Which of P, Q, G, T1 and T2 are needed: one C–C σ bond and two C–H σ bonds of cyclopropylamine with its C4–H11 bond stretched to 1.85 Å

Cyclopropylamine (C₃H₇N, SMILES NC1CC1, with its heavy atoms numbered from the left), with its C4–H11 bond stretched from 1.08 to 1.85 Å. Bond lengths in Å: C2–C4 1.51; C4–H10 1.08. We keep 6 electrons in 6 atom-centred combinations of RHF/6-31G orbitals, and freeze the other 26. They are 1 = sp(C4→H10), 2 = s(H10), 3 = sp(C2→C4), 4 = sp(C4→C2), 5 = sp(C4→H11), 6 = s(H11).

H = Σ h_pq E_pq + ½ Σ (pq|rs)(E_pq E_rs − δ_qr E_ps), where E_pq = a_p†a_q + b_p†b_q, and a and b annihilate up and down electrons. Our bounds are for this finite model, defined by these rounded integrals, with h_pq = h_qp, (pq|rs) = (qp|rs) = (rs|pq) and all others zero. Repulsion integrals under 6 were replaced by their mean field. All energies are in millihartree.
h11 = −2740, h22 = −2024, h33 = −2009, h44 = −2675, h55 = −2573, h66 = −1737, h12 = −414, h13 = −42, h14 = −105, h15 = −56, h16 = −11, h23 = −38, h24 = −58, h25 = −16, h26 = −24, h34 = −421, h35 = −13, h36 = −5, h45 = −54, h46 = −13, h56 = −75
(11|11) = 824, (11|22) = 503, (11|33) = 349, (11|44) = 633, (11|55) = 603, (11|66) = 267, (22|22) = 818, (22|33) = 248, (22|44) = 371, (22|55) = 360, (22|66) = 202, (33|33) = 779, (33|44) = 465, (33|55) = 341, (33|66) = 199, (44|44) = 764, (44|55) = 587, (44|66) = 269, (55|55) = 669, (55|66) = 337, (66|66) = 659
(12|12) = 13, (14|14) = 64, (15|15) = 63, (24|24) = 7, (25|25) = 8, (34|34) = 13, (45|45) = 57, (56|56) = 9
(11|13) = 21, (11|14) = 13, (11|15) = 7, (11|16) = 6, (11|24) = 6, (11|34) = −7, (11|35) = 17, (11|45) = −35, (11|46) = 7, (11|56) = −28, (22|12) = 20, (22|13) = 12, (22|14) = 13, (22|24) = −22, (22|25) = −34, (22|26) = −9, (22|35) = 8, (22|45) = −26, (22|56) = −9, (33|12) = −6, (33|13) = −26, (33|14) = 20, (33|15) = −30, (33|23) = −8, (33|24) = 16, (33|25) = 7, (33|34) = 12, (33|35) = −22, (33|36) = −8, (33|46) = 6, (33|56) = −9, (44|12) = −18, (44|14) = 29, (44|15) = −25, (44|16) = 6, (44|24) = 24, (44|25) = 17, (44|34) = 16, (44|45) = 17, (44|56) = −25, (55|12) = −15, (55|13) = 15, (55|14) = −19, (55|15) = 28, (55|24) = 18, (55|25) = 20, (55|35) = 15, (55|45) = 22, (55|56) = −16, (66|14) = −13, (66|15) = 20, (66|16) = −6, (66|25) = 12, (66|35) = 8, (66|45) = 16, (66|56) = −7
(13|15) = 8, (14|15) = −19, (14|25) = −6, (14|34) = 7, (14|45) = −7, (15|16) = −7, (15|35) = 7, (24|45) = 7, (25|45) = 8

We want the energy E of the lowest singlet to within 2. In which order should the standard conditions be added, and which make others redundant? The variational 2-RDM (two-electron reduced density matrix) lower bound, or bootstrap, is a semidefinite program. Its unknowns are the one- and two-body moments (expectation values), and it minimizes ⟨H⟩ under conditions that the true state meets. The moments that it finds, the minimizer, need not be those of any state. They can be taken real, and averaged over spin rotations. They obey the sum rules ⟨N⟩ = 6, ⟨E_pq N⟩ = 6⟨E_pq⟩ and ⟨S²⟩ = 0, with ⟨b_p†a_q S₊⟩ = 0 since S₊ = Σ a_p†b_p annihilates a singlet. The usual conditions are ⟨O†O⟩ ≥ 0 for every O that removes two electrons (the P condition), adds two (Q) or moves one (G), and each splits into a singlet and a triplet block by the spin of O. We start with Q alone. We leave aside doublet T2, which is by far the largest block. At each step we try several further conditions, and keep the cheapest that meets the target, or else the cheapest that gains at least two thirds as much as the best.

For orbital 1, say, α1 = a1†a1, β1 = b1†b1, α1′ = 1 − α1, n1 = E11, q1 = n1 − 1, and S1 is its spin. A configuration lists the number of electrons in each orbital. The upper bound comes from a trial state, here the lowest singlet eigenvector, at −9731.227. Its main configurations, with their weights rounded down, are 111111 24.5%, 201111 11.4%, 110211 9.3%, 112011 7.6%, 021111 6.3%, 111102 5.0%. Numbers are computed in floating point unless they are called proved. Proved bounds are rounded outwards. Unproved energies and gains can be off by 1 in their last digit, as we round them so that they add up. Working uses the printed numbers, an expectation value given without working uses the unrounded moments, and a 0 may be a small number rounded.

Step 1. Q alone gives −11289.251, which leaves a gap of 1558.024. We show a few of the moments, rounded, in units of 10⁻³. We mostly pick ones that differ a lot from the trial state's, or that a test below depends on.
moment | meaning | trial state | minimizer
q2q3 | excess electrons in s(H10) times excess electrons in sp(C2→C4) | −15 | 2668
q2q4 | excess electrons in s(H10) times excess electrons in sp(C4→C2) | 14 | 1993
S1·S3 | spin correlation of sp(C4→H10) and sp(C2→C4) | −10 | −635
S2·S3 | spin correlation of s(H10) and sp(C2→C4) | 9 | −831
E21 | an electron from sp(C4→H10) to s(H10) | 972 | 1399
E43 | an electron from sp(C2→C4) to sp(C4→C2) | 976 | 1378
E21q3 | an electron from sp(C4→H10) to s(H10), times excess electrons in sp(C2→C4) | −41 | −3444
Against the trial state, the minimizer changes the terms of H that move no electrons by −1182.41. Among the others, it saves most on moving an electron from sp(C4→H10) to s(H10) (−321.69), then an electron from sp(C2→C4) to sp(C4→C2) (−281.00).

To find the numbered tests, we scan thousands of simple inequalities at the minimizer, and pick a few that it breaks, favouring short ones with a large estimated gain.

(1) This tests the amplitude for moving an electron from sp(C4→H10) to s(H10) with the G operators u = b3†a1 and v = b3†a2.
⟨u†u⟩ = ⟨α1β3′⟩ = ⟨α1 − α1β3⟩ = 458 − 746 = −288, which is already impossible
⟨v†v⟩ = ⟨α2β3′⟩ = ⟨α2 − α2β3⟩ = 49 − 727 = −678, which is already impossible
⟨u†v⟩ = ⟨a2†a1 − a2†a1β3⟩ = 700 − (−753) = 1453
For O = u − v, ⟨O†O⟩ = −288 + (−678) − 2(1453) = −3872, which is impossible. The trial state gives 13.1.

(2) X = α1 + α2 + β2 − β3 − β4 takes integer values, so X(X − 1) ≥ 0.
⟨½X(X − 1)⟩ = ⟨β3 + β4 + α1α2 + α1β2 − α1β3 − α1β4 + α2β2 − α2β3 − β2β3 − α2β4 − β2β4 + β3β4⟩ = 17 + 492 + (−491) + (−492) − 746 − 293 + (−899) − 727 − 173 − 714 − 324 + (−491) = −4841, which is impossible. The trial state gives 3.1.

Erdahl's T1 condition is ⟨O†O + OO†⟩ ≥ 0 for any sum O of products of three annihilators. The three-body terms cancel. T2 is like T1, but for products of a creator followed by two annihilators. Doublet or quartet limits O to that spin.
A condition's cost is its number of Lagrange multipliers: one for an equation or inequality, and r(r + 1)/2 for each spin block with r rows, which makes 2034 for P, Q and G. Its least eigenvalue is that of its matrix at the current minimizer, in the moments' units, with a row for each distinct product of operators. Its gain is the rise in the bound when we add it and solve again.
condition | cost | least eigenvalue | gain
singlet P | 231 | −1967 | 1387.742
triplet P | 120 | −500 | 772.277
singlet G | 666 | −5933 | 1538.561
triplet G | 666 | −2967 | 1437.572
doublet T1 | 2485 | −1983 | 1525.075
quartet T1 | 210 | −500 | 788.858
quartet T2 | 4095 | −2967 | 1520.547
We keep singlet P, and the gap falls to 170.282.

Step 2.
moment | meaning | trial state | minimizer
q1q6 | excess electrons in sp(C4→H10) times excess electrons in s(H11) | 24 | 582
q3q6 | excess electrons in sp(C2→C4) times excess electrons in s(H11) | −23 | −631
E51 | an electron from sp(C4→H10) to sp(C4→H11) | 40 | 16
E53q6 | an electron from sp(C2→C4) to sp(C4→H11), times excess electrons in s(H11) | 17 | 168
E54q6 | an electron from sp(C4→C2) to sp(C4→H11), times excess electrons in s(H11) | −1 | −347

(3) This tests the amplitude for moving an electron from sp(C2→C4) to sp(C4→H11) with the T1 operators u = a3a6b6, v = a2a6b6 and w = a5a6b6, writing (u,v) for ⟨u†v + vu†⟩.
(u,u) = ⟨α3α6β6 + α3′α6′β6′⟩ = ⟨1 − α3 − α6 − β6 + α3α6 + α3β6 + α6β6⟩ = 1000 − 478 − 492 − 492 + 60 + 93 + 81 = −228, which is already impossible
(v,v) = ⟨α2α6β6 + α2′α6′β6′⟩ = ⟨1 − α2 − α6 − β6 + α2α6 + α2β6 + α6β6⟩ = 1000 − 448 − 492 − 492 + 108 + 109 + 81 = −134, which is already impossible
(w,w) = ⟨α5α6β6 + α5′α6′β6′⟩ = ⟨1 − α5 − α6 − β6 + α5α6 + α5β6 + α6β6⟩ = 1000 − 515 − 492 − 492 + 96 + 435 + 81 = 113
(u,v) = ⟨−a3†a2 + a3†a2α6 + a3†a2β6⟩ = −3 + (−4) + (−3) = −10
(u,w) = ⟨−a5†a3 + a5†a3α6 + a5†a3β6⟩ = −18 + 75 + 27 = 84
(v,w) = ⟨−a5†a2 + a5†a2α6 + a5†a2β6⟩ = −5 + 95 + 43 = 133
For O = 2u + v − w, (O,O) = 4(−228) + (−134) + 113 + 4(−10) − 4(84) − 2(133) = −1575, which is impossible. The trial state gives 592.

(4) This tests the amplitude for moving an electron from sp(C2→C4) to sp(C4→C2) with the P operators u = a3a6, v = a4a6 and w = a5a6.
⟨u†u⟩ = ⟨α3α6⟩ = 60
⟨v†v⟩ = ⟨α4α6⟩ = 301
⟨w†w⟩ = ⟨α5α6⟩ = 96
⟨u†v⟩ = ⟨a4†a3α6⟩ = 293
⟨u†w⟩ = ⟨a5†a3α6⟩ = 75
⟨v†w⟩ = ⟨a5†a4α6⟩ = −90
For O = 2u − v − w, ⟨O†O⟩ = 4(60) + 301 + 96 − 4(293) − 4(75) + 2(−90) = −1015, which is impossible. The trial state gives 230.

condition | cost | least eigenvalue | gain
triplet P | 120 | −256 | 50.733
singlet G | 666 | −779 | 155.932
triplet G | 666 | −189 | 52.775
doublet T1 | 2485 | −376 | 153.946
quartet T1 | 210 | −281 | 83.464
quartet T2 | 4095 | −411 | 156.550
We keep singlet G, and the gap falls to 14.350.

Step 3. The unit is now 10⁻⁴.
moment | meaning | trial state | minimizer
S1·S2 | spin correlation of sp(C4→H10) and s(H10) | −4297 | −4537
S2·S3 | spin correlation of s(H10) and sp(C2→C4) | 92 | 298
S3·S5 | spin correlation of sp(C2→C4) and sp(C4→H11) | −175 | −544
S4·S5 | spin correlation of sp(C4→C2) and sp(C4→H11) | 155 | 508
E51² | a pair from sp(C4→H10) to sp(C4→H11) | −62 | −134

(5) This tests the spins and occupations of sp(C4→H10), s(H10) and sp(C2→C4) with the T1 operators u = a1a2b3 and v = a1b2a3.
(u,u) = ⟨α1α2β3 + α1′α2′β3′⟩ = ⟨1 − α1 − α2 − β3 + α1α2 + α1β3 + α2β3⟩ = 10000 − 5625 − 4362 − 4795 + (−11) + 2806 + 1963 = −24, which is already impossible
(v,v) = ⟨α1β2α3 + α1′β2′α3′⟩ = ⟨1 − α1 − β2 − α3 + α1β2 + α1α3 + β2α3⟩ = 10000 − 5625 − 4362 − 4795 + 3013 + 2649 + 1963 = 2843
(u,v) = ⟨−a2†b3†b2a3⟩ = 199
For O = 15u − v, (O,O) = 225(−24) + 2843 − 30(199) = −8527, which is impossible. The trial state gives 4243.

(6) This tests the spins and occupations of sp(C4→H10), s(H10) and s(H11) with the T2 operators u = b1†a1a2 and v = b6†a2a6.
(u,u) = ⟨α1β1′α2 + α1′β1α2′⟩ = ⟨β1 − α1β1 + α1α2 − β1α2⟩ = 5625 − 2634 + (−11) − 3013 = −33, which is already impossible
(v,v) = ⟨α2α6β6′ + α2′α6′β6⟩ = ⟨β6 + α2α6 − α2β6 − α6β6⟩ = 5197 + 2350 − 2073 − 1561 = 3913
(u,v) = ⟨a1†b6†b1a6⟩ = 302
For O = 14u − v, (O,O) = 196(−33) + 3913 − 28(302) = −11011, which is impossible. The trial state gives 2963.

condition | cost | least eigenvalue | gain
triplet P | 120 | −26 | 1.392
triplet G | 666 | −362 | 8.417
doublet T1 | 2485 | −201 | 12.620
quartet T1 | 210 | −29 | 1.769
quartet T2 | 4095 | −340 | 12.808
We keep doublet T1, and the gap falls to 1.730.

That meets the target. Have later blocks made earlier ones redundant? We try without each, as long as one of P, Q and G stays whole to keep the moments bounded.
without | cost saved | gap
singlet P | 231 | 3.426
singlet G | 666 | 16.336
doublet T1 | 2485 | 14.350
The target needs each of these.

T2′ extends T2 by letting each of its two squares add its own single annihilators, on any of the same orbitals, to O.
We are left with singlet Q, triplet Q, singlet P, singlet G and doublet T1, which cost 3733 and leave 1.730. For comparison, P, Q and G leave 5.682, and all nine blocks leave 0.701. Adding all of T2′ to those, at a cost of 30201, would leave 0.083.

For the conditions that we kept, the Lagrange multipliers write H as a constant plus terms with nonnegative expectation values (a sum-of-squares certificate, too long to print). Rounding them and the trial state, checking in exact arithmetic and rounding the result outwards proves −9732.957 ≤ E ≤ −9731.226.
Evaluating the certificate in the trial state shows where the remaining gap is, rounded so as to add up: 0.067 in singlet Q, 0.096 in singlet P, 0.233 in singlet G and 1.334 in doublet T1. The other condition has under 0.001.